Three charges, L = 1 with even parity: a lower bound from the local energy, built term by term

Particles 1 and 2 move with masses 1 and 10 and charges −1 and −1, around a fixed particle 3 of charge 4. The distances of 1 and 2 from 3 are a and b, and from each other u. Throughout, ∇² stands for Σ∇ᵢ²/mᵢ and ∇f·∇g for Σ∇ᵢf·∇ᵢg/mᵢ, summed over the moving particles. E is the lowest level with orbital angular momentum 1 and even parity. In units with ħ = 1, in which the Coulomb energy of unit charges at unit distance is 1,
  H = −∇²/2 + V, with V = −4/a − 4/b + 1/u.
A large variational calculation gives E ≈ −21.1294 (computed), and the continuum for this symmetry starts at −20 (the symmetry rules out s orbitals). The task is to prove a lower bound without a basis set.

The configurations are |a − b| ≤ u ≤ a + b. The cosines of the triangle's angles at 1, 2 and 3 are c₁ = (a² + u² − b²)/(2au), c₂ = (b² + u² − a²)/(2bu) and c = (a² + b² − u²)/(2ab). The Cartesian coordinates x₁, y₁, x₂, y₂ are measured from 3. The lowest state with angular momentum 0 about the z axis is unique and has no nodes beyond those that its symmetry forces, so it is χ times a function of a, b and u, where χ = x₁y₂ − y₁x₂. As ∇²χ = 0, ∇²(χf) = χΔf, where Δf = ∇²f + 2∇χ·∇f/χ. Then
  |∇a|² = 1, |∇b|² = 1/10, |∇u|² = 11/10, ∇a·∇b = 0, ∇a·∇u = c₁, ∇b·∇u = c₂/10, Δa = 4/a, Δb = 2/(5b), Δu = 22/(5u).

The local energy of φ = χ exp(−S) is
  W = Hφ/φ = V + ΔS/2 − |∇S|²/2.
For any state ψ of this form, integration by parts gives ⟨ψ|H − W|ψ⟩ = ∫|∇ψ − ψ∇φ/φ|²/2 ≥ 0, so E ≥ inf W (Barta's inequality). Here S must be finite inside the region. It may have cusps, but no kink across a surface, which would add a delta function to W. W is concave in the coefficients of S, so optimizing them is a convex problem with one constraint for each configuration, and only a few constraints are active. Adding a multiple of f to S changes W at the rate Δf/2 − ∇S·∇f. It can raise the best bound by at most its coefficient times the sum of these rates, weighted by the active constraints' Lagrange multipliers. Limits are for ε → 0⁺. Where W diverges, the constraint is that its leading coefficient is not negative, and the rates are those of that coefficient. The rates use the printed coefficients. Multipliers and optimized values are only computed. The multipliers add up to 1, apart from those where W diverges, and negligible ones are left out. “Proved” means that W ≥ the bound, with its denominators cleared, was verified rigorously for all configurations by Bernstein subdivision. Proved bounds are rounded down, and the gaps and their percentages come from the bounds and E as printed.

Start with S = αa + βb + γu, for which
  W = 2(α − 2)/a + (β − 20)/(5b) + (11γ + 5)/(5u) − α²/2 − β²/20 − 11γ²/20 − αγc₁ − βγc₂/10.
With γ = 0, β = 20 and α = 2, E ≥ −22 is proved, which leaves a gap of 0.87 to the computed E.
At the optimum, the active constraints are:
  (1) a = 1/ε + 0.5, b = 0.5, u = 1/ε (particle 1 far away, in line on the same side of 3): W → −α²/2 − αγ − β²/20 + βγ/10 − 11γ²/20 + 2β/5 − 8, multiplier 1
  (2) a = 0.5 + ε, b = ε, u = 0.5 (particle 2 at 3, in line on the same side of 3): εW → β/5 − 4, multiplier 8
  (3) a = ε, b = 0.5 + ε, u = 0.5 (particle 1 at 3, in line on the same side of 3): εW → 2α − 4, multiplier 1
Constraint (1) lies on a = 1/ε + ℓ, b = ℓ, u = 1/ε for some ℓ, where
  W → (β − 20)/(5ℓ) − (α + γ)²/2 − (β − γ)²/20.

Each new term comes from a scan of simple ones, with constants sized from the variational wave function. Every candidate in turn is added, with all the coefficients roughly optimized, and one is picked by how much of the gap it closes, with a penalty for a long Δf. The other candidates shown are sampled afterwards, favouring those that gain, but leaving out any that beat it or nearly tie. Pairs of the candidates shown are tried too, though some may be skipped. A pair is kept only if it looks clearly better than those tried that include the term picked and have no tiny coefficient. The search also tries dropping a term that it added earlier, or changing any constant in it. These tries are reported only when they are adopted.

Round 1. About 180 candidates are tried for a term δf, including these:
  f = abu/(10 + a + b + u)³.
  f = ab/(a + b), Δf = 2a/(5b(a + b)) + 4b/(a(a + b)) − 3a/(5(a + b)²) − 6b/(a + b)² + 11ab/(5(a + b)³).
  f = ln(10 + a − b + u), Δf = 4/(a(10 + a − b + u)) − 2/(5b(10 + a − b + u)) + 22/(5u(10 + a − b + u)) − (11 + 10c₁ − c₂)/(5(10 + a − b + u)²).
  f = a²/(b + u), Δf = 10/(b + u) − 2a²/(5b(b + u)²) − 22a²/(5u(b + u)²) − 4ac₁/(b + u)² + 2a²(6 + c₂)/(5(b + u)³).
One more from the sample is left out, because its weighted sum of rates is unreliable.
With all the coefficients optimized again:
  f | rates at (1), (2), (3) | weighted sum | best δ | bound
  abu/(10 + a + b + u)³ | 0, 0.000038, 0.00038 | 0.00068 | no gain (meaning under about 1% of what is left to gain)
  ab/(a + b) | −1.6, 0.2, 2 | 2 | 0.55 | −21.44
  ln(10 + a − b + u) | 0, −0.018, 0.2 | 0.056 | no gain
  a²/(b + u) | −2.4, −0.2, 0 | −4 | −0.23 | −21.56
Keep ab/(a + b), so that S = αa + βb + γu + δab/(a + b).
With δ = 0.5, γ = 0, β = 19.5 and α = 1.7, E ≥ −21.45 is proved, which leaves a gap of 0.32.
At the optimum, the active constraints are:
  (1) a = 1/ε² + 1/ε, b = 1/ε, u = 1/ε² (both far away, in line on the same side of 3): W → −α²/2 − αγ − β²/20 + βγ/10 − βδ/10 − 11γ²/20 + γδ/10 − δ²/20, multiplier 0.64
  (2) a = 1/ε², b = 1/ε, u = 1/ε² + 1/ε (both far away, in line on opposite sides of 3): W → −α²/2 − αγ − β²/20 − βγ/10 − βδ/10 − 11γ²/20 − γδ/10 − δ²/20, multiplier 0.36
  (3) a = 1/ε + ε, b = ε, u = 1/ε (particle 2 at 3, particle 1 far away, in line on the same side of 3): εW → β/5 + δ/5 − 4, multiplier 8.7
  (4) a = ε, b = 0.66ε, u = 1.66ε (both at 3, in line on opposite sides of 3): the coefficient of 1/ε in W, multiplier 0.85

Round 2. About 180 candidates are tried for a term ηf, including these:
  f = ln(2 + a), Δf = 4/(a(2 + a)) − 1/(2 + a)².
  f = ln(3 + a − b + u), Δf = 4/(a(3 + a − b + u)) − 2/(5b(3 + a − b + u)) + 22/(5u(3 + a − b + u)) − (11 + 10c₁ − c₂)/(5(3 + a − b + u)²).
  f = bu/(10 + a + b + u).
  f = a²/(5 + b + u)², Δf = 10/(5 + b + u)² − 4a²/(5b(5 + b + u)³) − 44a²/(5u(5 + b + u)³) − 8ac₁/(5 + b + u)³ + 6a²(6 + c₂)/(5(5 + b + u)⁴).
  f = a²/(10 + a + b + u), Δf = 10/(10 + a + b + u) − 2a²/(5b(10 + a + b + u)²) − 22a²/(5u(10 + a + b + u)²) − 4a(2 + c₁)/(10 + a + b + u)² + 2a²(11 + 10c₁ + c₂)/(5(10 + a + b + u)³).
With all the coefficients optimized again:
  f | rates at (1), (2), (3), (4) | weighted sum | best η | bound
  ln(2 + a) | 0, 0, 0, 1 | 0.85 | 0.57 | −21.21
  ln(3 + a − b + u) | 0, 0, 0, 1.0 | 0.85 | 0.33 | −21.37
  bu/(10 + a + b + u) | −1, −1, 0.1, 0 | −0.13 | no gain
  a²/(5 + b + u)² | 0, 0, 0, 0 | 0 | no gain
  a²/(10 + a + b + u) | −0.85, 0.15, −0.05, 0 | −0.93 | −0.020 | −21.43
Keep ln(2 + a), so that S = αa + βb + γu + δab/(a + b) + η ln(2 + a).
With η = 0.6, δ = 0.5, γ = −0.02, β = 19.55 and α = 1.41, E ≥ −21.21 is proved, which leaves a gap of 0.081.
At the optimum, the active constraints are:
  (1) a = 1, b = 0.098, u = 1.098 (in line on opposite sides of 3): multiplier 0.48
  (2) a = 2.102, b = 0.092, u = 2.01 (in line on the same side of 3): multiplier 0.46
  (3) a = 1.7, b = 1/ε + 1.7, u = 1/ε (particle 2 far away, in line on the same side of 3): multiplier 0.05
  (4) a = 0.16, b = 0.12, u = 0.28 (in line on opposite sides of 3): multiplier 0.01
Constraint (3) lies on a = ℓ, b = 1/ε + ℓ, u = 1/ε for some ℓ, where
  W → 2(α + δ − 2)/ℓ − (β + γ)²/20 + 2η/(ℓ(2 + ℓ)) − η/(2(2 + ℓ)²) − (α − γ + δ + η/(2 + ℓ))²/2.

Round 3. About 170 candidates are tried for a term ζf, including these:
  f = (b − u)/(2 + b + u), Δf = 2/(5b(2 + b + u)) − 22/(5u(2 + b + u)) − 2(b − u)/(5b(2 + b + u)²) − 22(b − u)/(5u(2 + b + u)²) + 2/(2 + b + u)² + 2(6 + c₂)(b − u)/(5(2 + b + u)³).
  f = (u − a)/(1 + a + u), Δf = −4/(a(1 + a + u)) + 22/(5u(1 + a + u)) − 4(u − a)/(a(1 + a + u)²) − 22(u − a)/(5u(1 + a + u)²) − 1/(5(1 + a + u)²) + (21 + 20c₁)(u − a)/(5(1 + a + u)³).
  f = (a − b)²/(2 + a + b)², Δf = 8(a − b)/(a(2 + a + b)²) − 4(a − b)/(5b(2 + a + b)²) + 11/(5(2 + a + b)²) − 8(a − b)²/(a(2 + a + b)³) − 4(a − b)²/(5b(2 + a + b)³) − 36(a − b)/(5(2 + a + b)³) + 33(a − b)²/(5(2 + a + b)⁴).
  f = (a − b)²/(0.5 + u), Δf = 8(a − b)/(a(0.5 + u)) − 4(a − b)/(5b(0.5 + u)) + 11/(5(0.5 + u)) − 22(a − b)²/(5u(0.5 + u)²) + 2(a − b)(c₂ − 10c₁)/(5(0.5 + u)²) + 11(a − b)²/(5(0.5 + u)³).
  f = (a − b)²/(5 + a + b)², Δf = 8(a − b)/(a(5 + a + b)²) − 4(a − b)/(5b(5 + a + b)²) + 11/(5(5 + a + b)²) − 8(a − b)²/(a(5 + a + b)³) − 4(a − b)²/(5b(5 + a + b)³) − 36(a − b)/(5(5 + a + b)³) + 33(a − b)²/(5(5 + a + b)⁴).
  f = (b − u)²/(2 + b + u)³, Δf = 4(b − u)/(5b(2 + b + u)³) − 44(b − u)/(5u(2 + b + u)³) + 2(6 − c₂)/(5(2 + b + u)³) − 6(b − u)²/(5b(2 + b + u)⁴) − 66(b − u)²/(5u(2 + b + u)⁴) + 12(b − u)/(2 + b + u)⁴ + 12(6 + c₂)(b − u)²/(5(2 + b + u)⁵).
With all the coefficients optimized again:
  f | rates at (1), (2), (3), (4) | weighted sum | best ζ | bound
  (b − u)/(2 + b + u) | 0.41, −0.11, 0, −1.6 | 0.13 | 0.15 | −21.195
  (u − a)/(1 + a + u) | −0.63, 0.42, 0, −5.3 | −0.16 | −0.13 | −21.192
  (a − b)²/(2 + a + b)² | 0.077, −0.12, 0, 0.37 | −0.015 | −0.10 | −21.205
  (a − b)²/(0.5 + u) | 1.2, −2.2, −2.2, 2.4 | −0.52 | −0.038 | −21.190
  (a − b)²/(5 + a + b)² | 0.031, −0.043, 0, 0.070 | −0.0042 | −0.31 | −21.205
  (b − u)²/(2 + b + u)³ | −0.057, 0.0084, 0, 0.14 | −0.022 | −0.55 | −21.198
Keep (a − b)²/(0.5 + u), so that S = αa + βb + γu + δab/(a + b) + η ln(2 + a) + ζ(a − b)²/(0.5 + u).
With ζ = −0.04, η = 0.5, δ = 0.4, γ = −0.043, β = 19.6 and α = 1.49, E ≥ −21.192 is proved, which leaves a gap of 0.063.
At the optimum, the active constraints are:
  (1) a = 2.158, b = 0.118, u = 2.04 (in line on the same side of 3): multiplier 0.5
  (2) a = 1.03, b = 0.113, u = 1.143 (in line on opposite sides of 3): multiplier 0.49
  (3) a = 0.19, b = 0.16, u = 0.35 (in line on opposite sides of 3): multiplier 0.01
  (4) a = ε + ε², b = ε², u = ε (both at 3, in line on the same side of 3): ε²W → β/5 + δ/5 − 4, multiplier 1.3

Round 4. About 160 candidates are tried for a term κf, including these:
  f = au/(a + u), Δf = (22a⁴ + 21a³u − 10ab²u + 20au³ + 20u⁴)/(5au(a + u)³).
  f = (a − b)²/(5 + a + b)².
  f = ab/(5 + a + b), Δf = 2a/(5b(5 + a + b)) + 4b/(a(5 + a + b)) − 3a/(5(5 + a + b)²) − 6b/(5 + a + b)² + 11ab/(5(5 + a + b)³).
  f = u²/(5 + a + b)², Δf = 11/(5 + a + b)² − 8u²/(a(5 + a + b)³) − 4u²/(5b(5 + a + b)³) − 4u(10c₁ + c₂)/(5(5 + a + b)³) + 33u²/(5(5 + a + b)⁴).
  f = ab/(0.5 + a + b), Δf = 2a/(5b(0.5 + a + b)) + 4b/(a(0.5 + a + b)) − 3a/(5(0.5 + a + b)²) − 6b/(0.5 + a + b)² + 11ab/(5(0.5 + a + b)³).
With all the coefficients optimized again:
  f | rates at (1), (2), (3), (4) | weighted sum | best κ | bound
  au/(a + u) | 0.26, −0.28, 3.8, 0 | 0.031 | 0.023 | −21.189
  (a − b)²/(5 + a + b)² | 0.0037, 0.044, 0.058, 0 | 0.024 | 0.76 | −21.181
  ab/(5 + a + b) | −0.10, −0.037, 0.22, 0 | −0.066 | −0.11 | −21.184
  u²/(5 + a + b)² | 0.15, −0.091, 0.079, 0 | 0.031 | 0.54 | −21.181
  ab/(0.5 + a + b) | −0.27, −0.17, 0.96, 0 | −0.21 | −0.43 | −21.165
Keep ab/(0.5 + a + b), so that S = αa + βb + γu + δab/(a + b) + η ln(2 + a) + ζ(a − b)²/(0.5 + u) + κab/(0.5 + a + b).
With κ = −0.43, ζ = −0.17, η = 0.23, δ = 0.3, γ = −0.113, β = 19.79 and α = 1.732, E ≥ −21.166 is proved, which leaves a gap of 0.037.
At the optimum, the active constraints are:
  (1) a = 1.274, b = 0.094, u = 1.26 (79° apart as seen from 3): multiplier 0.868
  (2) a = 18.4, b = 0.073, u = 18.473 (in line on opposite sides of 3): multiplier 0.05
  (3) a = 1.2, b = 1/ε, u = 1/ε + 1.2 (particle 2 far away, in line on opposite sides of 3): multiplier 0.04
  (4) a = 1/ε², b = 1/ε, u = 1/ε² + 1/ε (both far away, in line on opposite sides of 3): multiplier 0.03
  (5) a = 0.24, b = 0.18, u = 0.42 (in line on opposite sides of 3): multiplier 0.01
  (6) a = 1/ε, b = 0.5, u = 1/ε + 0.5 (particle 1 far away, in line on opposite sides of 3): multiplier 0.002
Constraint (3) lies on a = ℓ, b = 1/ε, u = 1/ε + ℓ for some ℓ, where
  W → 2(α + δ − 2ζ + κ − 2)/ℓ − (β + γ + ζ)²/20 + 2η/(ℓ(2 + ℓ)) − η/(2(2 + ℓ)²) − (α + γ + δ − 3ζ + κ + η/(2 + ℓ))²/2.

Round 5. About 140 candidates are tried for a term νf, including these:
  f = ln(10 + a² + b²), Δf = 11/(10 + a² + b²) − 4a²/(10 + a² + b²)² − 2b²/(5(10 + a² + b²)²).
  f = abu/(3 + a + b + u)².
  f = bu/(10 + a + b + u).
  f = au/(10 + a + u)², Δf = 22a/(5u(10 + a + u)²) + 4u/(a(10 + a + u)²) + 2c₁/(10 + a + u)² − 2a(33 + 10c₁)/(5(10 + a + u)³) − 4u(3 + c₁)/(10 + a + u)³ + 3au(21 + 20c₁)/(5(10 + a + u)⁴).
  f = abu/(1 + a + b + u)³.
One more from the sample is left out, because its weighted sum of rates is unreliable.
With all the coefficients optimized again:
  f | rates at (1), (2), (3), (4), (5), (6) | weighted sum | best ν | bound
  ln(10 + a² + b²) | 0.081, −0.14, 0, 0, 0.39, 0 | 0.067 | 0.38 | −21.156
  abu/(3 + a + b + u)² | 0.0046, 0.15, −0.10, −0.50, 0.034, −0.40 | −0.0080 | −0.20 | −21.164
  bu/(10 + a + b + u) | 0.013, 0.29, −1.4, −1.0, −0.0065, −0.80 | −0.062 | −0.056 | −21.162
  au/(10 + a + u)² | 0.0050, −0.0085, 0, 0, 0.033, 0 | 0.0042 | 4.5 | −21.158
  abu/(1 + a + b + u)³ | 0.00068, 0.0045, 0, 0, 0.028, 0 | 0.0011 | 0.73 | −21.164
Keep ln(10 + a² + b²), so that S = αa + βb + γu + δab/(a + b) + η ln(2 + a) + ζ(a − b)²/(0.5 + u) + κab/(0.5 + a + b) + ν ln(10 + a² + b²).
With ν = 0.4, κ = −0.4, ζ = −0.19, η = 0.6, δ = 0.24, γ = −0.126, β = 19.792 and α = 1.561, E ≥ −21.157 is proved, which leaves a gap of 0.028.

So far, S = 1.561a + 19.792b − 0.126u + 0.24ab/(a + b) + 0.6 ln(2 + a) − 0.19(a − b)²/(0.5 + u) − 0.4ab/(0.5 + a + b) + 0.4 ln(10 + a² + b²)
gives E ≥ −21.157. The gap is 3.2% of the first one, and 2.4% of the binding energy. Optimized, all the terms give −21.156, and leaving out one that was added earlier would give:
  without ab/(a + b): −21.261
  without ln(2 + a): −21.197
  without (a − b)²/(0.5 + u): −21.203
  without ab/(0.5 + a + b): −21.189

The search went further. Those steps are left out, as each gained little or was not proved, but they did lead to a better bound. The best one proved is E ≥ −21.154, which leaves a gap of 0.025, and comes from
  S = 1.531a + 19.8604b − 0.195u + 0.18ab/(a + b) + 0.46 ln(2 + a) − 0.18(a − b)²/(0.5 + u) − 0.4ab/(0.5 + a + b) + 0.3 ln(10 + a² + b²) + 0.3au/(a + u).